A lower bound worked in full for FNCO, (4e, 4o)

The model geometry is planar Cs, with these bond lengths in Å: C–O 1.15; C–N 1.20; N–F 1.35. Angles: O–C–N 163°, F–N–C 132°. Dihedral: O–C–N–F 180°. H is the Coulomb Hamiltonian of 4 electrons in the 4 natural orbitals of a ¹A′ CASSCF/cc-pVDZ solution, with 13 inner orbitals (11 a′, 2 a″) kept full.

Orbitals (Cs labels; main atomic weights):
1 (a″): mixed π; O 2p 81%, N 2p 10%
2 (a′): in-plane π(C–O); O 2p 72%, C 2p 19%
3 (a′): in-plane π*(C–O); C 2p 52%, O 2p 23%, non-valence 12%
4 (a″): π*(C–O, C–N); C 2p 46%, N 2p 17%, non-valence 22%

With E_pq = Σ_σ a†_pσ a_qσ, and leaving out the constant energy of the nuclei and inner orbitals, H = Σ h_pq E_pq + ½ Σ (pq|rs)(E_pq E_rs − δ_qr E_ps). The integrals below, rounded to whole millihartrees (mEh), define this finite model, whose lower bounds say nothing about the continuum. Those not related to them by permutation symmetry are zero.
h₁₁ = −2359, h₂₂ = −2347, h₃₃ = −1651, h₄₄ = −1462, h₁₄ = 466, h₂₃ = −472
(11|11) = 652, (22|22) = 616, (33|33) = 574, (44|44) = 548, (11|22) = 577, (11|33) = 532, (11|44) = 562, (22|33) = 567, (22|44) = 517, (33|44) = 517
(12|12) = 27, (13|13) = 16, (14|14) = 161, (23|23) = 174, (24|24) = 15, (34|34) = 21
(11|14) = −184, (11|23) = 160, (12|13) = 13, (12|24) = −9, (12|34) = −19, (13|24) = −15, (13|34) = −8, (14|22) = −141, (14|23) = −136, (14|33) = −106, (14|44) = −113, (22|23) = 158, (23|33) = 106, (23|44) = 92, (24|34) = 4

Enclose its lowest singlet energy E by a trial state and a certificate short enough to check.

Energy bounds are rounded outwards (lower ones down, upper ones up), and floors on eigenvalues and the certificate's constant are rounded down. Gaps come from the printed energies.

The determinant Φ with occupations |2200⟩ has E₀ = 2h₁₁ + 2h₂₂ + (11|11) + (22|22) + 4(11|22) − 2(12|12) = −5890. These orthogonal functions have its spin:
E₃₂E₄₁Φ, with squared norm 4 and coupling to Φ −2(13|24) + 4(14|23) = −514
E₃₂²Φ/2, with coupling to Φ (23|23) = 174, lies −2h₂₂ + 2h₃₃ − (22|22) + (33|33) − 4(11|22) + 4(11|33) + 2(12|12) − 2(13|13) = 1192 above it
E₄₁²Φ/2, with coupling to Φ (14|14) = 161
E₃₁²E₄₂²Φ/4, with coupling to Φ 0
On Φ and these, H − E₀ has the lower triangle [0; −514, 6554; 174, −506, 1192; 161, −506, 0, 1474; 0, −514, 161, 174, 2812]. The coefficients 1, 0.06, −0.12, −0.09, 0.02 give E ≤ −5890 − 68.4782/1.0373 ≤ −5956.01. Full CI, which is numerically exact, gives E ≤ −5958.035, so the correlation energy E₀ − E is 68.035 mEh.

On 4 electrons, H is a sum over pairs of K = (h + h′)/3 + v, where h and h′ act on the pair's two electrons and v is their repulsion. A singlet has on average 3 singlet and 3 triplet pairs. Each costs at least K's lowest eigenvalue for its spin (the D condition). The normalized pair 11 has 2×(−2359)/3 + 652 = −920.7, and 12 has (−2359 − 2347)/3 + 577 ± 27. Here are K's blocks, as rounded lower triangles, each with a floor on its eigenvalues that was proved by exact elimination.
Singlet 11, 14, 22, 23, 33, 44: [−920.7; −40.5, −550.7; 27.0, −12.7, −948.7; 18.4, −34.0, 0.9, −591.7; 16.0, −11.3, 174.0, −72.6, −526.7; 161.0, 59.9, 15.0, 5.7, 21.0, −426.7] ≥ −1018.6
Singlet 12, 13, 24, 34: [−964.7; 15.7, −788.7; 5.3, −155.0, −737.7; −151.0, 41.3, −61.3, −499.7] ≥ −1012.9
Triplet 12, 13, 24, 34: [−1018.7; −10.3, −820.7; −23.3, 117.0, −767.7; 121.0, −57.3, −69.3, −541.7] ≥ −1048.0
Triplet 14, 23: [−872.7; −4.0, −939.7] ≥ −940.0
So E ≥ −3×1018.6 − 3×1048.0 = −6199.8, a gap of 355% of the correlation energy.

Holes give the Q condition. The full shell has the Fock elements F₁₁ = −2359 + 652 + 2×577 − 27 + 2×532 − 16 + 2×562 − 161 = 1431, F₂₂ = −2347 + 616 + 2×577 − 27 + 2×567 − 174 + 2×517 − 15 = 1375, F₃₃ = −1651 + 574 + 2×532 − 16 + 2×567 − 174 + 2×517 − 21 = 1944, F₄₄ = −1462 + 548 + 2×562 − 161 + 2×517 − 15 + 2×517 − 21 = 2081, F₁₄ = −308 and F₂₃ = 279, and the energy tr(h + F) = −988. Its 4 holes have −F for h and the same repulsion, and form 3 singlet and 3 triplet pairs.
Singlet 11, 14, 22, 23, 33, 44: [−302.0; −115.0, −447.7; 27.0, −12.7, −300.7; 18.4, −34.0, 91.9, −365.3; 16.0, −11.3, 174.0, 18.4, −722.0; 161.0, −14.6, 15.0, 5.7, 21.0, −839.3] ≥ −886.4
Singlet 12, 13, 24, 34: [−331.3; 80.0, −577.0; −47.3, −155.0, −620.0; −151.0, −11.3, 3.0, −803.7] ≥ −848.5
Triplet 12, 13, 24, 34: [−385.3; 54.0, −609.0; 29.3, 117.0, −650.0; 121.0, −4.7, −5.0, −845.7] ≥ −876.9
Triplet 14, 23: [−769.7; −4.0, −713.3] ≥ −770.0
So E ≥ −988 − 3×886.4 − 3×876.9 = −6277.9, a gap of 470%.

Subtracting squares first does better. Let γ_pq = ⟨E_pq⟩ and Γ_pq,rs = Σ_στ ⟨a†_pσ a†_qτ a_sτ a_rσ⟩ = Γ_qp,sr = Γ_rs,pq in a real state, so that ⟨H⟩ = Σ h_pq γ_pq + ½ Σ (pr|qs) Γ_pq,rs. ‖B‖² is ⟨B†B⟩ summed over any spin components, P†_pq = a†_p↑a†_q↓ + a†_q↑a†_p↓ (one term if p = q), and σ_pq = a†_p σ a_q with Pauli's matrices.
s₁ = ‖E₁₄ − 0.48E₂₃ − 0.2E₃₂ + 0.17E₄₁‖² = 0.0289γ₁₁ + 0.04γ₂₂ + 0.2304γ₃₃ + γ₄₄ + 1.0289Γ₁₄,₄₁ + 0.2704Γ₂₃,₃₂ + 0.34Γ₁₁,₄₄ − 0.5632Γ₁₂,₄₃ − 1.028Γ₁₃,₄₂ + 0.192Γ₂₂,₃₃
s₂ = ‖σ₂₃ − 0.79σ₁₄ − 0.15σ₃₂ + 0.1σ₄₁‖² = 0.03γ₁₁ + 0.0675γ₂₂ + 3γ₃₃ + 1.8723γ₄₄ − 1.2682Γ₁₄,₁₄ − 0.6341Γ₁₄,₄₁ − 2.045Γ₂₃,₂₃ − 1.0225Γ₂₃,₃₂ + 0.474Γ₁₁,₄₄ − 0.874Γ₁₂,₃₄ − 0.437Γ₁₂,₄₃ + 3.22Γ₁₃,₂₄ + 1.61Γ₁₃,₄₂ + 0.9Γ₂₂,₃₃
s₃ = ‖P†₁₁ + 0.45P†₂₂ + 0.12P†₄₄ + 0.11P†₃₃‖² = 1.229 − γ₁₁ − 0.2025γ₂₂ − 0.0121γ₃₃ − 0.0144γ₄₄ + 0.5Γ₁₁,₁₁ + 0.10125Γ₂₂,₂₂ + 0.00605Γ₃₃,₃₃ + 0.0072Γ₄₄,₄₄ + 0.45Γ₁₁,₂₂ + 0.11Γ₁₁,₃₃ + 0.12Γ₁₁,₄₄ + 0.0495Γ₂₂,₃₃ + 0.054Γ₂₂,₄₄ + 0.0132Γ₃₃,₄₄
s₄ = ‖E₂₃ − 0.27E₄₄ + 0.13E₃₂ − 0.13E₄₁‖² = 0.0169γ₁₁ + 0.0169γ₂₂ + γ₃₃ + 0.0729γ₄₄ + 0.0702γ₁₄ + 0.0169Γ₁₄,₄₁ + 1.0169Γ₂₃,₃₂ + 0.0729Γ₄₄,₄₄ − 0.26Γ₁₂,₄₃ − 0.0338Γ₁₃,₄₂ + 0.0702Γ₁₄,₄₄ + 0.26Γ₂₂,₃₃ − 0.6102Γ₂₄,₃₄
s₅ = ‖E₁₃ + 0.99E₁₂ − 0.93E₄₃ − 0.38E₂₄‖² = 0.9801γ₂₂ + 1.8649γ₃₃ + 0.1444γ₄₄ + 1.98γ₂₃ + 0.9801Γ₁₂,₂₁ + Γ₁₃,₃₁ + 0.1444Γ₂₄,₄₂ + 0.8649Γ₃₄,₄₃ + 1.98Γ₁₂,₃₁ − 1.8414Γ₁₃,₂₄ − 1.86Γ₁₃,₃₄ − 0.7524Γ₁₄,₂₂ − 0.76Γ₁₄,₃₂ + 0.7068Γ₂₃,₄₄
s₆ = ‖E₃₄ − 0.91E₂₁ + 0.49E₂₄ − 0.36E₁₃‖² = 0.8281γ₁₁ + 0.1296γ₃₃ + 1.2401γ₄₄ − 0.8918γ₁₄ + 0.8281Γ₁₂,₂₁ + 0.1296Γ₁₃,₃₁ + 0.2401Γ₂₄,₄₂ + Γ₃₄,₄₃ + 0.6552Γ₁₁,₂₃ − 0.8918Γ₁₂,₂₄ − 1.82Γ₁₃,₂₄ − 0.3528Γ₁₄,₃₂ − 0.72Γ₁₄,₃₃ + 0.98Γ₂₄,₄₃
s₇ = ‖P†₁₁ − 0.56P†₁₄‖² = 1.6272 − 1.3136γ₁₁ − 0.3136γ₄₄ + 1.12γ₁₄ + 0.5Γ₁₁,₁₁ + 0.3136Γ₁₄,₁₄ + 0.3136Γ₁₄,₄₁ − 1.12Γ₁₁,₁₄
s₈ = ‖E₂₄ + 0.36E₂₁ − 0.2E₃₄ − 0.12E₁₃‖² = 0.1296γ₁₁ + 0.0144γ₃₃ + 1.04γ₄₄ + 0.72γ₁₄ + 0.1296Γ₁₂,₂₁ + 0.0144Γ₁₃,₃₁ + Γ₂₄,₄₂ + 0.04Γ₃₄,₄₃ − 0.0864Γ₁₁,₂₃ + 0.72Γ₁₂,₂₄ − 0.144Γ₁₃,₂₄ − 0.24Γ₁₄,₃₂ + 0.048Γ₁₄,₃₃ − 0.4Γ₂₄,₄₃
s₉ = ‖E₁₃ − 0.69E₁₂ + 0.35E₄₃ − 0.05E₂₄‖² = 0.4761γ₂₂ + 1.1225γ₃₃ + 0.0025γ₄₄ − 1.38γ₂₃ + 0.4761Γ₁₂,₂₁ + Γ₁₃,₃₁ + 0.0025Γ₂₄,₄₂ + 0.1225Γ₃₄,₄₃ − 1.38Γ₁₂,₃₁ − 0.483Γ₁₃,₂₄ + 0.7Γ₁₃,₃₄ + 0.069Γ₁₄,₂₂ − 0.1Γ₁₄,₃₂ − 0.035Γ₂₃,₄₄
s₁₀ = ‖P†₂₂ − 0.46P†₁₁ + 0.11P†₃₃ − 0.01P†₄₄‖² = 1.2238 − 0.2116γ₁₁ − γ₂₂ − 0.0121γ₃₃ − 0.0001γ₄₄ + 0.1058Γ₁₁,₁₁ + 0.5Γ₂₂,₂₂ + 0.00605Γ₃₃,₃₃ + 0.00005Γ₄₄,₄₄ − 0.46Γ₁₁,₂₂ − 0.0506Γ₁₁,₃₃ + 0.0046Γ₁₁,₄₄ + 0.11Γ₂₂,₃₃ − 0.01Γ₂₂,₄₄ − 0.0011Γ₃₃,₄₄

In ⟨H⟩ − 334.7s₁ − 36.2s₂ − 94s₃ − 220.8s₄ − 30s₅ − 53s₆ − 79.9s₇ − 38s₈ − 24s₉ − 36s₁₀, these coefficients change:
constant: −1.229×94 − 1.6272×79.9 − 1.2238×36 ≥ −289.6
γ₁₁: −2359 − 0.0289×334.7 − 0.03×36.2 + 94 − 0.0169×220.8 − 0.8281×53 + 1.3136×79.9 − 0.1296×38 + 0.2116×36 ≈ −2215.73
γ₂₂: −2347 − 0.04×334.7 − 0.0675×36.2 + 0.2025×94 − 0.0169×220.8 − 0.9801×30 − 0.4761×24 + 36 ≈ −2352.36
γ₃₃: −1651 − 0.2304×334.7 − 3×36.2 + 0.0121×94 − 220.8 − 1.8649×30 − 0.1296×53 − 0.0144×38 − 1.1225×24 + 0.0121×36 ≈ −2146.24
γ₄₄: −1462 − 334.7 − 1.8723×36.2 + 0.0144×94 − 0.0729×220.8 − 0.1444×30 − 1.2401×53 + 0.3136×79.9 − 1.04×38 − 0.0025×24 + 0.0001×36 ≈ −1963.8
γ₁₄: 932 − 0.0702×220.8 + 0.8918×53 − 1.12×79.9 − 0.72×38 ≈ 846.92
γ₂₃: −944 − 1.98×30 + 1.38×24 = −970.28
Γ₁₁,₁₁: 326 − 0.5×94 − 0.5×79.9 − 0.1058×36 ≈ 235.24
Γ₁₂,₂₁: 27 − 0.9801×30 − 0.8281×53 − 0.1296×38 − 0.4761×24 ≈ −62.64
Γ₁₃,₃₁: 16 − 30 − 0.1296×53 − 0.0144×38 − 24 ≈ −45.42
Γ₁₄,₁₄: 562 + 1.2682×36.2 − 0.3136×79.9 ≈ 582.85
Γ₁₄,₄₁: 161 − 1.0289×334.7 + 0.6341×36.2 − 0.0169×220.8 − 0.3136×79.9 ≈ −189.21
Γ₂₂,₂₂: 308 − 0.10125×94 − 0.5×36 ≈ 280.48
Γ₂₃,₂₃: 567 + 2.045×36.2 ≈ 641.03
Γ₂₃,₃₂: 174 − 0.2704×334.7 + 1.0225×36.2 − 1.0169×220.8 ≈ −104.02
Γ₂₄,₄₂: 15 − 0.1444×30 − 0.2401×53 − 38 − 0.0025×24 ≈ −40.12
Γ₃₃,₃₃: 287 − 0.00605×94 − 0.00605×36 ≈ 286.21
Γ₃₄,₄₃: 21 − 0.8649×30 − 53 − 0.04×38 − 0.1225×24 ≈ −62.41
Γ₄₄,₄₄: 274 − 0.0072×94 − 0.0729×220.8 − 0.00005×36 ≈ 257.23
Γ₁₁,₁₄: −368 + 1.12×79.9 ≈ −278.51
Γ₁₁,₂₂: 27 − 0.45×94 + 0.46×36 = 1.26
Γ₁₁,₂₃: 26 − 0.6552×53 + 0.0864×38 ≈ −5.44
Γ₁₁,₃₃: 16 − 0.11×94 + 0.0506×36 ≈ 7.48
Γ₁₁,₄₄: 161 − 0.34×334.7 − 0.474×36.2 − 0.12×94 − 0.0046×36 ≈ 18.6
Γ₁₂,₂₄: −18 + 0.8918×53 − 0.72×38 ≈ 1.91
Γ₁₂,₃₁: 26 − 1.98×30 + 1.38×24 = −0.28
Γ₁₂,₃₄: −30 + 0.874×36.2 ≈ 1.64
Γ₁₂,₄₃: −272 + 0.5632×334.7 + 0.437×36.2 + 0.26×220.8 ≈ −10.27
Γ₁₃,₂₄: −38 − 3.22×36.2 + 1.8414×30 + 1.82×53 + 0.144×38 + 0.483×24 ≈ 14.2
Γ₁₃,₃₄: −16 + 1.86×30 − 0.7×24 = 23
Γ₁₃,₄₂: −272 + 1.028×334.7 − 1.61×36.2 + 0.0338×220.8 ≈ 21.25
Γ₁₄,₂₂: −18 + 0.7524×30 − 0.069×24 ≈ 2.92
Γ₁₄,₃₂: −30 + 0.76×30 + 0.3528×53 + 0.24×38 + 0.1×24 ≈ 23.02
Γ₁₄,₃₃: −16 + 0.72×53 − 0.048×38 ≈ 20.34
Γ₁₄,₄₄: −226 − 0.0702×220.8 ≈ −241.5
Γ₂₂,₃₃: 174 − 0.192×334.7 − 0.9×36.2 − 0.0495×94 − 0.26×220.8 − 0.11×36 ≈ 11.14
Γ₂₂,₄₄: 15 − 0.054×94 + 0.01×36 ≈ 10.28
Γ₂₃,₄₄: 8 − 0.7068×30 + 0.035×24 ≈ −12.36
Γ₂₄,₃₄: 184 + 0.6102×220.8 ≈ 318.73
Γ₂₄,₄₃: 8 − 0.98×53 + 0.4×38 = −28.74
Γ₃₃,₄₄: 21 − 0.0132×94 + 0.0011×36 ≈ 19.8
Sharing each, unrounded, among its equal moments gives new integrals, and a new K.
Singlet 11, 14, 22, 23, 33, 44: [−1006.67; 2.68, −999.53; 1.26, 2.06, −1007.27; −3.85, −7.49, −5.25, −962.53; 7.48, 14.38, 11.14, −78.79, −858.40; 18.60, 28.85, 10.28, −8.74, 19.80, −794.75] ≥ −1008.57
Singlet 12, 13, 24, 34: [−1008.34; −1.85, −967.41; 1.11, 17.73, −961.84; −4.32, 46.65, −16.72, −915.42] ≥ −1008.55
Triplet 12, 13, 24, 34: [−883.05; −1.57, −876.58; 0.80, −3.53, −881.60; 5.95, −23.65, 12.02, −790.61] ≥ −883.44
Triplet 14, 23: [−621.12; −30.51, −754.49] ≥ −761.14
So E ≥ −289.6 − 3×1008.57 − 3×883.44 = −5965.63, a gap of 11%, and with the short trial state −5965.63 ≤ E ≤ −5956.01.

What each square buys, with the weights optimized afresh each time:
square | E ≥ with those up to it | E ≥ with all but it
s₁ | −6096.7 | −6116.2
s₂ | −6074.7 | −5986.7
s₃ | −6056.5 | −6019.6
s₄ | −6036.8 | −6005.2
s₅ | −6018.9 | −5993.3
s₆ | −6015.8 | −6018.6
s₇ | −5974.9 | −6005.3
s₈ | −5973.5 | −5973.8
s₉ | −5972.4 | −5973.5
s₁₀ | −5965.4 | −5972.4

A semidefinite program over all squares of aa, a†a† and a†a (DQG) certifies −5959.530 (a gap of 2.2%, in 0.07 s). Adding T1 and T2′, the sums of two squares of cubic operators whose three-electron terms cancel, gives −5958.344 (a gap of 0.45%, in 0.2 s).